One electron in B₂He₂¹³⁺, with neighbouring nuclei 0.5 bohr apart

Nuclei of charges 5, 5, 2 and 2 are fixed in order round a rectangle whose first side is 0.5 bohr and whose second is 4/3 as long. In atomic units and in the continuum, an electron has h = −∇²/2 − Σ Zₖ/rₖ. Bound its lowest level E.

Final and intermediate bounds are rounded outwards (lower ones down, upper ones up), with their coefficients and those of P rounded in the safe direction and distances between nuclei down. Gaps come from the printed bounds.

1. The united atom. With kinetic shares 5/14, 5/14, 1/7, 1/7, h is an average of atoms of charge 14, so E ≥ −14²/2 = −98.

2. One function on each nucleus. With K = (κ² − ∇²)/2, each 1/rₖ is K/κ on e^(−κrₖ) and at most K/(2κ) on its K-orthogonal complement (Coulomb Sturmians). In K's inner product their normalized overlap is S = (1 + κd)e^(−κd) at distance d. So h's nth level is at least −κ²/2 if Σ Zₖ + λₙ ≤ 2κ, where λₙ is the nth largest eigenvalue of SₖₗZₗ.
At κ = 9.63, S is at most 0.0472 (d = 0.5), 0.0121 (d = 0.5·4/3) and 0.0030 (d = 0.5·5/3), and λ₁ is at most the largest row sum with the weights 1, 1, 0.024, 0.024:
nuclei 1 and 2: 5 + 5·0.0472 + 0.048·0.0121 + 0.048·0.0030 ≤ 5.237
nuclei 3 and 4: 2 + (0.048·0.0472 + 5·0.0121 + 5·0.0030)/0.024 ≤ 5.241
As 14 + 5.241 ≤ 2·9.63, E ≥ −9.63²/2 ≥ −46.37.

3. Sharing between pairs of nuclei. Take a charge 3 from each end of 1–2 and a charge 2 from each end of 1–3, 2–4, and share the kinetic energy in proportion to charge. That makes h an average of diatomics h′ with charges 7 and 7. Rounding a length down only lowers the lowest level of h′ (Lieb and Simon). Let R be a diatomic's length, and r₁ and r₂ the distances to its ends. Put ξ = (r₁ + r₂)/R, η = (r₂ − r₁)/R, x = η² and ψ = (ξ + c)^σ·e^(−pξ)P(x), with σ = 14R/(2p) − 1. Then h′ψ/ψ + 2p²/R² = (GP/P − f)/(2r₁r₂), where y = 1/(ξ + c),
f = σ[2pc + σ + 1 − 2(p(c² − 1) + cσ)y + (σ − 1)(c² − 1)y²] and GP = (1 − x)(p²P − 2P′ − 4xP″) + 4xP′.
By Barta's inequality, P > 0 and GP ≥ P·max f prove that h′ is at least −2p²/R². P comes from the power series, and a polynomial is nonnegative on [0, 1] if its coefficients' running sums are.
R = 0.5, p = 2.28: σ = 7/4.56 − 1 ≈ 0.53509, and c = 0.89 gives f ≤ 2.994 − 0.002y + 0.052y² ≤ 3.008 for 0 < y ≤ 1/1.89. P = 1 + 1.095x + 0.314x² + 0.042x³ has GP − 3.008P = 0.0004 + 0.002088x + 0.0155376x² + 0.2236992x³ − 0.2183328x⁴, with running sums 0.0004, 0.002488, 0.0180256, 0.2417248, 0.023392. So h′ ≥ −2·2.28²/0.5² ≥ −41.59.
R = 0.833, p = 3.42: σ = 11.662/6.84 − 1 ≈ 0.70497, and c = 0.9 gives f ≤ 5.542 + 0.022y + 0.040y² ≤ 5.565 for 0 < y ≤ 1/1.9. P = 1 + 3.06x + 2.11x² + 0.64x³ + 0.11x⁴ has GP − 5.565P = 0.0114 + 0.105684x + 0.14627x² − 0.035308x³ + 1.108758x⁴ − 1.286604x⁵, with running sums 0.0114, 0.117084, 0.263354, 0.228046, 1.336804, 0.0502. So h′ ≥ −2·3.42²/0.833² ≥ −33.72.
Hence E ≥ −(3/7)·41.59 − (4/7)·33.72 = −5193/140 ≥ −37.10.

4. A ball around each nucleus. For any vector field F, −∇² ≥ div F − F². Take F outward, of size Z(1 − x²) with x = r/a, in disjoint balls of radius a, and zero outside. In a ball that leaves the potential −W, with W ≤ Z²(1 − x²)²/2 + 2Zx/a + Σ Zₖ/(dₖ − ax), summed over the other nuclei at distances dₖ. That sum is convex, so it lies below its chord. The resulting quartic is convex for x ≥ 0.6, and below that x² − x⁴/2 ≥ 0.82x². Outside the balls the attraction is harmonic, so it peaks on a surface, where it's below W. Hence E ≥ −max W.
Nuclei 1 and 2, a = 0.25: the chord runs from 5/0.5 + 2/0.6666 + 2/0.8333 ≤ 15.41 to 5/0.25 + 2/0.4166 + 2/0.5833 ≤ 28.23, so
W ≤ 27.91 + 52.82x − 25x² + 25x⁴/2 ≤ max(27.91 + 0.6·52.82 − 0.36·20.5, 68.23) = 68.23.
Nuclei 3 and 4, a = 0.25: the chord runs from 2/0.5 + 5/0.6666 + 5/0.8333 ≤ 17.51 to 2/0.25 + 5/0.4166 + 5/0.5833 ≤ 28.58, so
W ≤ 19.51 + 27.07x − 4x² + 2x⁴ ≤ max(19.51 + 0.6·27.07 − 0.36·3.28, 44.58) = 44.58.
So E ≥ −68.23.

5. A trial state. Put e^(−s) at nucleus 1, with s = 5.2r. Its kinetic energy is (1/2)·5.2², and its potential is 5.2·v(s), with v = 1/s − (1/s + 1)e^(−2s).
Charge 5 at the centre: v = 1.
Charge 5 at distance 0.5: s = 2.6 and v ≥ 0.37697.
Charge 2 at distance 0.5·4/3: s ≤ 3.4667 and v ≥ 0.28720.
Charge 2 at distance 0.5·5/3: s ≤ 4.3334 and v ≥ 0.23055.
So E ≤ (1/2)·5.2² − 5.2·(5 + 5·0.37697 + 2·0.28720 + 2·0.23055) ≤ −27.66.

Result: −37.10 ≤ E ≤ −27.66. Relative to the trial state's total binding, 27.66, the gaps are 254% (united atom), 67.6% (Sturmians), 34.1% (pairs of nuclei) and 147% (balls). A Gaussian basis gives −30.47 (uncertified), 6.63 above the lower bound and 2.81 below the upper. The nuclei repel by 29/0.5 + 20/(0.5·4/3) + 20/(0.5·5/3) = 112, so the total is at least 74.9, above the −25/2 of separated nuclei.

Second case. Nuclei of charges 5, 5, 2 and 2 are fixed in order round a rectangle whose first side is 0.8 bohr and whose second is 4/3 as long.

1. The united atom. As in the last case.

2. One function on each nucleus.
At κ = 9.52, S is at most 0.0043 (d = 0.8), 0.0005 (d = 0.8·4/3) and 0.0001 (d = 0.8·5/3), and λ₁ is at most the largest row sum with the weights 1, 1, 0.01, 0.01:
nuclei 1 and 2: 5 + 5·0.0043 + 0.02·0.0005 + 0.02·0.0001 ≤ 5.022
nuclei 3 and 4: 2 + (0.02·0.0043 + 5·0.0005 + 5·0.0001)/0.01 ≤ 2.309
As 14 + 5.022 ≤ 2·9.52, E ≥ −9.52²/2 ≥ −45.32.

3. A ball around each nucleus.
Nuclei 1 and 2, a = 0.4: the chord runs from 5/0.8 + 2/1.066 + 2/1.333 ≤ 9.627 to 5/0.4 + 2/0.666 + 2/0.933 ≤ 17.65, so
W ≤ 22.127 + 33.03x − 25x² + 25x⁴/2 ≤ max(22.127 + 0.6·33.03 − 0.36·20.5, 42.657) ≤ 42.66.
Nuclei 3 and 4, a = 0.4: the chord runs from 2/0.8 + 5/1.066 + 5/1.333 ≤ 10.95 to 2/0.4 + 5/0.666 + 5/0.933 ≤ 17.87, so
W ≤ 12.95 + 16.92x − 4x² + 2x⁴ ≤ max(12.95 + 0.6·16.92 − 0.36·3.28, 27.87) = 27.87.
So E ≥ −42.66.

4. A trial state. Put e^(−s) at nucleus 1, with s = 5r. Its kinetic energy is (1/2)·5², and its potential is 5·v(s), with v = 1/s − (1/s + 1)e^(−2s).
Charge 5 at the centre: v = 1.
Charge 5 at distance 0.8: s = 4 and v ≥ 0.24958.
Charge 2 at distance 0.8·4/3: s ≤ 5.3334 and v ≥ 0.18746.
Charge 2 at distance 0.8·5/3: s ≤ 6.6667 and v ≥ 0.14999.
So E ≤ (1/2)·5² − 5·(5 + 5·0.24958 + 2·0.18746 + 2·0.14999) ≤ −22.11.

Result: −42.66 ≤ E ≤ −22.11. Relative to the trial state's total binding, 22.11, the gaps are 343% (united atom), 105% (Sturmians) and 92.9% (balls). A Gaussian basis gives −23.35 (uncertified). The nuclei repel by 29/0.8 + 20/(0.8·4/3) + 20/(0.8·5/3) = 70, so the total is at least 27.34, above the −25/2 of separated nuclei.

Third case. Nuclei of charges 5, 5, 2 and 2 are fixed in order round a rectangle whose first side is 3 bohr and whose second is 4/3 as long.

1. The united atom. As in the last case.

2. A ball around each nucleus.
Nuclei 1 and 2, a = 1.5: the chord runs from 5/3 + 2/4 + 2/5 ≤ 2.567 to 5/1.5 + 2/2.5 + 2/3.5 ≤ 4.705, so
W ≤ 15.067 + 8.805x − 25x² + 25x⁴/2 ≤ max(15.067 + 8.805²/(4·20.5), 11.372) ≤ 16.02.
Nuclei 3 and 4, a = 1.5: the chord runs from 2/3 + 5/4 + 5/5 ≤ 2.917 to 2/1.5 + 5/2.5 + 5/3.5 ≤ 4.762, so
W ≤ 4.917 + 4.512x − 4x² + 2x⁴ ≤ max(4.917 + 0.6·4.512 − 0.36·3.28, 7.429) ≤ 7.43.
So E ≥ −16.02.

3. A trial state. Put e^(−s) at nucleus 1, with s = 5r. Its kinetic energy is (1/2)·5², and its potential is 5·v(s), with v = 1/s − (1/s + 1)e^(−2s).
Charge 5 at the centre: v = 1.
Charge 5 at distance 3: s = 15 and v ≥ 0.066666.
Charge 2 at distance 4: s = 20 and v ≥ 0.049999.
Charge 2 at distance 5: s = 25 and v ≥ 0.039999.
So E ≤ (1/2)·5² − 5·(5 + 5·0.066666 + 2·0.049999 + 2·0.039999) ≤ −15.06.

Result: −16.02 ≤ E ≤ −15.06. Relative to the trial state's total binding, 15.06, the gaps are 551% (united atom) and 6.4% (balls). The nuclei repel by 29/3 + 20/4 + 20/5 ≥ 18.66, so the total is at least 2.64, above the −25/2 of separated nuclei.